Temple's bound for H₅⁴⁺ as a piece of the square lattice

Nuclei 1–5, each of charge 1, are fixed in the xy plane at (0,0), (0,1), (1,1), (1,2) and (2,1), in units of 2. An electron in ℝ³, at distances r₁, …, r₅ from them, has H = −½Δ − 1/r₁ − … − 1/r₅ in atomic units. We enclose its ground energy E from a trial function's mean ⟨H⟩ and variance σ².

Bounds are rounded outwards (lower ones down, upper ones up), and gaps come from the printed numbers. Each basis's ⟨H⟩ and Eckart's numerator are rounded up, and ρ and Eckart's denominator down.

The point group is Cs, and no two sites are equivalent. The distances, which the sums use unrounded, are
site | to 1 | to 2 | to 3 | to 4 | to 5 | others' charge/distance, summed | ⟨H⟩ in its 1s orbital
1 | 0 | 2 | 2.83 | 4.47 | 4.47 | 1.30 | −1.77
2 | 2 | 0 | 2 | 2.83 | 4 | 1.60 | −2.04
3 | 2.83 | 2 | 0 | 2 | 2 | 1.85 | −2.27
4 | 4.47 | 2.83 | 2 | 0 | 2.83 | 1.43 | −1.89
5 | 4.47 | 4 | 2 | 2.83 | 0 | 1.33 | −1.79

The ground state has no node, so the group leaves it unchanged, and all trial functions below are invariant too. If ρ is at most the next level of that symmetry, then ⟨(H−E)(H−ρ)⟩ ≥ 0, so E ≥ ⟨H⟩ − σ²/(ρ − ⟨H⟩) once ⟨H⟩ < ρ. Birman–Schwinger with N Sturmian shells on each of the 5 sites and a bounded tail certifies these floors under the first three such levels:
N | lowest | second | third | time
2 | −2.94 | −2.82 | −2.73 | 60 ms
4 | −2.45 | −2.09 | −1.89 | 70 ms
6 | −2.41 | −2.01 | −1.79 | 0.2 s
8 | −2.40 | −2.00 | −1.77 | 0.7 s
11 | −2.394 | −1.986 | −1.758 | 4.4 s
So take ρ = −1.99.

As a first trial function u, add up
2e^(−1.2r₁²);
5e^(−1.2r₂²);
4e^(−0.15r₃²) + 10e^(−1.2r₃²);
3e^(−1.2r₄²);
−e^(−0.15r₅²) + 2e^(−1.2r₅²).
With T = −½Δ and V = T − H, normalized u has ⟨T⟩ = 0.571, ⟨V⟩ = 2.879, ‖Tu‖² = 1.144, 2⟨Tu,Vu⟩ = 4.746 and ⟨V²⟩ = 9.514. So ⟨H⟩ is in [−2.308, −2.307] and σ² = ‖Hu‖² − ⟨H⟩² ≈ 1.144 − 4.746 + 9.514 − 5.326, from unrounded integrals, is at most 0.587, which gives E ≥ −2.308 − 0.587/0.317 ≥ −4.16.

Now give each site Gaussians with exponents 0.03×2.5ʲ, j = 0–31 for s, 1–10 for p, 1–6 for d and 2–4 for f, and keep their combinations of that symmetry; the interval integrals take 23 s. Temple uses the Ritz vector, and Lehmann's bound is Temple's maximized over the basis, which grows in j or in angular momentum, whichever gives the smaller σ². The split is the percentage of σ² within 0.1 of a site, from 0.1 to 1, and beyond 1 (uncertified).
basis | size | ⟨H⟩ | σ² ≤ | split | Temple | Lehmann | its gap/(−E)
s, j≤3 | 20 | −2.328 | 0.475 | 35/54/11 | −3.74 | −3.63 | 54%
s, j≤6 | 35 | −2.377 | 0.286 | 77/18/5 | −3.12 | −3.02 | 27%
s, j≤10 | 55 | −2.378 | 0.0807 | 61/21/18 | −2.59 | −2.58 | 8.4%
s, j≤15 | 80 | −2.3788 | 0.0363 | 15/44/41 | −2.473 | −2.464 | 3.6%
sp, j≤15 | 180 | −2.3904 | 0.00905 | 58/23/19 | −2.414 | −2.411 | 0.86%
sp, j≤20 | 205 | −2.39048 | 0.00442 | 15/46/39 | −2.4016 | −2.3998 | 0.39%
spd, j≤20 | 295 | −2.39113 | 0.000690 | 75/11/14 | −2.3929 | −2.3928 | 0.070%
spd, j≤25 | 320 | −2.391136 | 0.000238 | 28/32/40 | −2.39173 | −2.39161 | 0.020%
spdf, j≤25 | 380 | −2.391151 | 0.000107 | 58/21/21 | −2.39142 | −2.39136 | 0.0087%
spdf, j≤31 | 410 | −2.3911513 | 5.71×10⁻⁵ | 22/40/38 | −2.391294 | −2.391241 | 0.0038%
In the last row Temple's bound is 5.71×10⁻⁵/0.401 ≈ 0.00014 under ⟨H⟩, and beats the Sturmian floor −2.394.

Raising the top exponent from 7.3 to 286 divides σ² by 3.5 and lifts Temple's bound by 0.53, while the unrounded ⟨H⟩ moves by 0.002. A missing cusp costs variance in proportion to (charge × ψ)² at the site. The best ψ has |ψ| = 0.11 at {1}, |ψ| = 0.30 at {2}, |ψ| = 0.55 at {3}, |ψ| = 0.21 at {4} and |ψ| = 0.15 at {5}, which, counting every site, predicts shares of 3%, 19%, 64%, 9% and 5%; within 0.1 of the sites, the row s, j≤6 has 2%, 19%, 65%, 9% and 5% (rounded to total 100%).

Leaving out some of the 410 functions moves the two unrounded bounds as follows:
left out | ⟨H⟩ rises by | Lehmann falls by
j>10 | 6.3×10⁻⁶ | 0.11
exponents up to 0.075 | 4.6×10⁻⁷ | 2.6×10⁻⁶
p | 0.00082 | 0.014
d | 0.00049 | 0.0056
f | 1.4×10⁻⁵ | 0.00025
those on {1} | 0.0014 | 0.0013
those on {2} | 0.0088 | 0.0070
those on {3} | 0.032 | 0.12
those on {4} | 0.0049 | 0.0080
those on {5} | 0.0021 | 0.0029

The second level's floor from N = 2, −2.82, is under E itself and can't serve as ρ. With ρ = −2.09 from N = 4, Temple's last gap would be 0.00019 in place of 0.00014. Lehmann's method with two levels under ρ = −1.76 gives E ≥ −2.391208. Its floor for the second level of this symmetry, with the second Ritz value, puts that level in [−1.981488, −1.981387], which is [0.40966, 0.40983] above E. By Eckart's inequality, at most (⟨H⟩ − E)/(ρ − E) ≤ 5.7×10⁻⁵/0.401 ≤ 0.00015 of the last Ritz vector's squared norm lies outside the true state. Altogether −2.391208 ≤ E ≤ −2.3911513.